Replacing the long-range repulsion in a C₈H₈ non-Kekulé diradical with one pentagon by a short-range lower bound

The molecule is C₈H₈, with the SMILES [CH2]C([CH2])=C1C=CC=C1. Its eight carbons, numbered in that order, have one π orbital each, and the eight bonds are 1–2–3, 4–5–6–7–8, 2–4 and 4–8. The Hamiltonian is H = −t Σ hᵢⱼ + U Σ nᵢ↑nᵢ↓ + Σ Vᵢⱼ(nᵢ − 1)(nⱼ − 1), where hᵢⱼ = Σσ (c†ᵢσ cⱼσ + h.c.) hops along a bond. Here t = 2.4 eV and U = 8 eV. The geometry is idealized as flat, with bonds of 1.4 Å, regular rings, radial bonds from the rings and 120° angles in the chains; 1–2–4–5 is trans. The last sum has each pair of atoms once. At r Å apart, Vᵢⱼ is the screened form U/(2√(1 + 0.6117r²)) rounded to 0.01 eV, which at the shortest distances gives 2.70 eV at 1.40 Å, 1.97 eV at 2.265 Å and 1.87 eV at 2.42 Å.

E₀ is the lowest energy of this finite Pariser–Parr–Pople model with eight π electrons. How much of the repulsion can a short-range model keep, while staying below it as an operator?

Bounds are rounded outwards (lower ones down, upper ones up), and the uniform repulsion W is rounded down. Errors come from the printed numbers.

Up to one-body terms the repulsion is ½Σᵢⱼ Vᵢⱼnᵢnⱼ, with Vᵢᵢ = U. Its rows for inequivalent atoms are:
atom 1: 8.00, 2.70, 1.87, 1.87, 1.29, 1.06, 1.14, 1.60
atom 2: 2.70, 8.00, 2.70, 2.70, 1.82, 1.33, 1.33, 1.82
atom 4: 1.87, 2.70, 1.87, 8.00, 2.70, 1.97, 1.97, 2.70
atom 5: 1.29, 1.82, 1.60, 2.70, 8.00, 2.70, 1.97, 1.97
atom 6: 1.06, 1.33, 1.14, 1.97, 2.70, 8.00, 2.70, 1.97

Put xᵢ = nᵢ − ρᵢ, with ρ = (0.98, 1, 0.98, 0.94, 1.06, 0.99, 0.99, 1.06) rounded from the symmetry-averaged density of H's numerical ground state and adjusted so that Σxᵢ = 0; all eigenvalues below are on such neutral vectors. If V − W is positive semidefinite on them, dropping ½x·(V − W)x can only lower the energy. This is Onsager's argument, and it leaves the repulsion W and a one-body potential. The simpler model's ground state, tried in the full H, also gives an upper bound. A uniform on-site W can be as large as V's least eigenvalue, 4.650 eV, whose charge pattern is (0.19, −0.56, 0.19, 0.63, −0.32, 0.08, 0.08, −0.32). With W = 4.65 eV, the dropped term's mean in H's numerical ground state is spread over V's eigenvectors as follows.

eigenvalue v | ⟨x²⟩ along it | ½(v − 4.65)⟨x²⟩
4.650 | 0.5129 | 0.000
4.842 | 0.5293 | 0.051
5.079 | 0.4637 | 0.099
5.959 | 0.1959 | 0.128
6.203 | 0.3143 | 0.244
6.659 | 0.1918 | 0.193
9.223 | 0.0787 | 0.180

A small semidefinite program then chooses, for each of two ranges, a W that is positive semidefinite on neutral vectors and makes that mean nearly least, and V − W ⪰ 0 is checked exactly after rounding. The table has one entry of each symmetry class where some W isn't 0.

atom or pair | V | W on-site | W up to one bond
1 | 8.00 | 5.83 | 5.83
2 | 8.00 | 4.22 | 5.11
4 | 8.00 | 4.49 | 5.64
5 | 8.00 | 4.82 | 5.69
6 | 8.00 | 4.79 | 5.92
1–2 | 2.70 | 0 | 0.34
2–4 | 2.70 | 0 | 0.43
4–5 | 2.70 | 0 | 0.52
5–6 | 2.70 | 0 | 0.65
6–7 | 2.70 | 0 | 0.65

Each interacting model's energy is certified by Cholesky factorization in every spin sector, in about 6.6 s. The best determinant found, with Sᶻ = 1, gives −12.691 eV, which is 1.233 eV above the last row's upper bound. Errors are measured from that bound, as shares of this correlation energy.

W | largest eigenvalue of V − W | dropped term's mean in H's state | Σ⟨nᵢ↑nᵢ↓⟩ in the simpler model | E₀ ≥ | E₀ ≤ | lower bound's error
none (Hartree) | 9.22 | 6.212 | 2.15 | −23.052 | −10.703 | 740%
uniform on-site | 4.57 | 0.895 | 1.25 | −14.886 | −13.850 | 78%
on-site | 4.24 | 0.691 | 1.22 | −14.668 | −13.866 | 60%
up to one bond | 2.79 | 0.238 | 1.18 | −14.173 | −13.914 | 20%
all of V | 0.00 | 0.000 | 1.15 | −13.925 | −13.924 | –

Cutting V off in the fluctuations x, while keeping the one-body potential, isn't safe. Taking U alone or U and the bonds' Vᵢⱼ as W leaves least eigenvalues of −3.35 and −3.49 eV in V − W, and gives energies of about −11.348 and −13.742 eV, both above E₀.